Two-sided bounds on the π ionization energies of 2-naphthol

2-Naphthol, C₁₀H₈O, has the SMILES Oc1ccc2ccccc2c1, whose order numbers its heavy atoms. It is held planar, with these (y, z) in Å: O1 (−0.84, 3.53), C2 (−0.31, 2.27), C3 (1.09, 2.05), C4 (1.59, 0.77), C5 (0.72, −0.36), C6 (1.21, −1.69), C7 (0.34, −2.76), C8 (−1.06, −2.54), C9 (−1.56, −1.26), C10 (−0.69, −0.13), C11 (−1.19, 1.20), H on O1 (−0.11, 4.17). The other hydrogens lie on the outer bisectors, with C–H = 1.09 Å. Ĥ is the Coulomb Hamiltonian of 8 of its 12 valence π electrons (68 electrons in all are frozen) in 8 orbitals: π₃² π₄² π₅² π₆² of Hartree–Fock (RHF) in 6-31G, and the lowest 4 of the 5 virtual π combinations closest to the STO-3G space. Its rounded integrals define a finite-basis problem, not the continuum one. Energies are in eV, with totals counted from E(RHF) = −458.039 Eh. The Fock levels are π₃ −11.83 (20% on C3), π₄ −10.43 (20% on C11), π₅ −8.62 (23% on C3), π₆ −7.62 (21% on C11), π₇ 4.49 (20% on C4), π₈ 5.70 (22% on C10), π₉ 7.80 (17% each on C6 and C9) and π₁₀ 10.07 (19% on C2). Percentages are uncertified weights of orbitals on atoms and, below, of vectors in excitations i → a of the RHF determinant (only the largest are listed).

ψ is the lowest of 1764 ¹A′ states (in Cs). Bound the vertical ionization energies I₁ ≤ I₂ ≤ …, counted within each symmetry, to ²A″ states of C₁₀H₈O⁺ in the same orbitals, with trial spaces of up to n + 1 holes and n particles (1h, 2h1p, …) and sharp floors under higher levels. Bounds are rounded outwards. Widths are taken from the printed bounds; other table entries, intermediate steps and diagnostics use unrounded values.

As exceptions, the intervals for I + ε and comparisons between bounds come from the printed numbers. In the tables, the Ritz value θ₁ is an upper bound, and so is rounded up.

A converged Temple bound fixes ψ's energy at −2.0123. Counted from there, Ritz values θ_j are upper bounds on I_j. Let W be the Gram matrix of their residuals, with W₁₁ = σ₁². Let β_m be level m + 1, rounded down after an untimed diagonalization and proved by a Cholesky factorization, so that I_(m+1) ≥ β_m. If θ_m < β_m, the eigenvalues of the m×m matrix θ_j δ_jk − W_jk/√((β_m − θ_j)(β_m − θ_k)) are lower bounds on I₁ to I_m (Lehmann; Temple for m = 1).

²A″ has 2352 states, beginning with 90% π₆ hole, 89% π₅ hole, 85% π₄ hole and 77% π₃ hole, and β₁ = 8.70, β₂ = 10.26 and β₃ = 11.10. The bare π₆ hole has θ = 7.624 + 2.012, and 22% of its variance is from 2h1p terms; its largest part is 8.3% π₄ π₅ π₆ → π₈ π₉. At 3h2p, θ₁ = 7.890, θ₂ = 8.816, W₁₁ = 3.610, W₂₂ = 3.777 and |W₁₂| = 0.01839. Temple gives I₁ ≥ 7.890 − 3.610/(8.70 − 7.890) ≈ 3.43. For m = 2 the diagonal is 7.890 − 3.610/2.370 = 6.37 and 8.816 − 3.777/1.444 = 6.20, and the coupling 0.01839/√(2.370×1.444) = 0.00994, so I₁ ≥ 6.20 and I₂ ≥ 6.36.
space | size | ms | θ₁ | σ₁ | I₁ ≥ (m = 1) | I₁ ≥ (m = 2) | I₁ ≥ (m = 3) | I₂ without β₁ | I₃ without β₂
1h | 4 | 13 | 9.64 | 5.99 | – | – | – | ≤ 10.64 | ≤ 12.45
2h1p | 68 | 10 | 9.05 | 5.12 | – | −142 | – | [−12.45, 10.08] | ≤ 11.71
3h2p | 412 | 22 | 7.89 | 1.90 | 3.43 | 6.20 | 3.79 | [6.77, 8.82] | [7.16, 10.42]
4h3p | 1176 | 200 | 7.83 | 1.30 | 5.88 | 7.12 | 7.30 | [7.53, 8.76] | [7.92, 10.33]
5h4p | 1940 | 770 | 7.789 | 0.271 | 7.708 | 7.759 | 7.766 | [8.673, 8.708] | [10.14, 10.27]
6h5p | 2284 | 1300 | 7.7879 | 0.144 | 7.7651 | 7.7794 | 7.7815 | [8.695, 8.707] | [10.226, 10.266]
At 4h3p, m = 3 is 3.7 times as tight as Temple.

The best bounds, including those from β, compare with Koopmans' theorem (ε is the Fock level, as rounded) as follows, for the distinct tabulated levels enclosed to within 2 eV:
state | largest part | I | width/I | Koopmans' −ε | I + ε
1 ²A″ | 90% π₆ hole | [7.7815, 7.7879] | 0.082% | 7.62 | [0.1615, 0.1679]
2 ²A″ | 89% π₅ hole | [8.70, 8.707] | 0.080% | 8.62 | [0.080, 0.087]
3 ²A″ | 85% π₄ hole | [10.26, 10.266] | 0.058% | 10.43 | [−0.170, −0.164]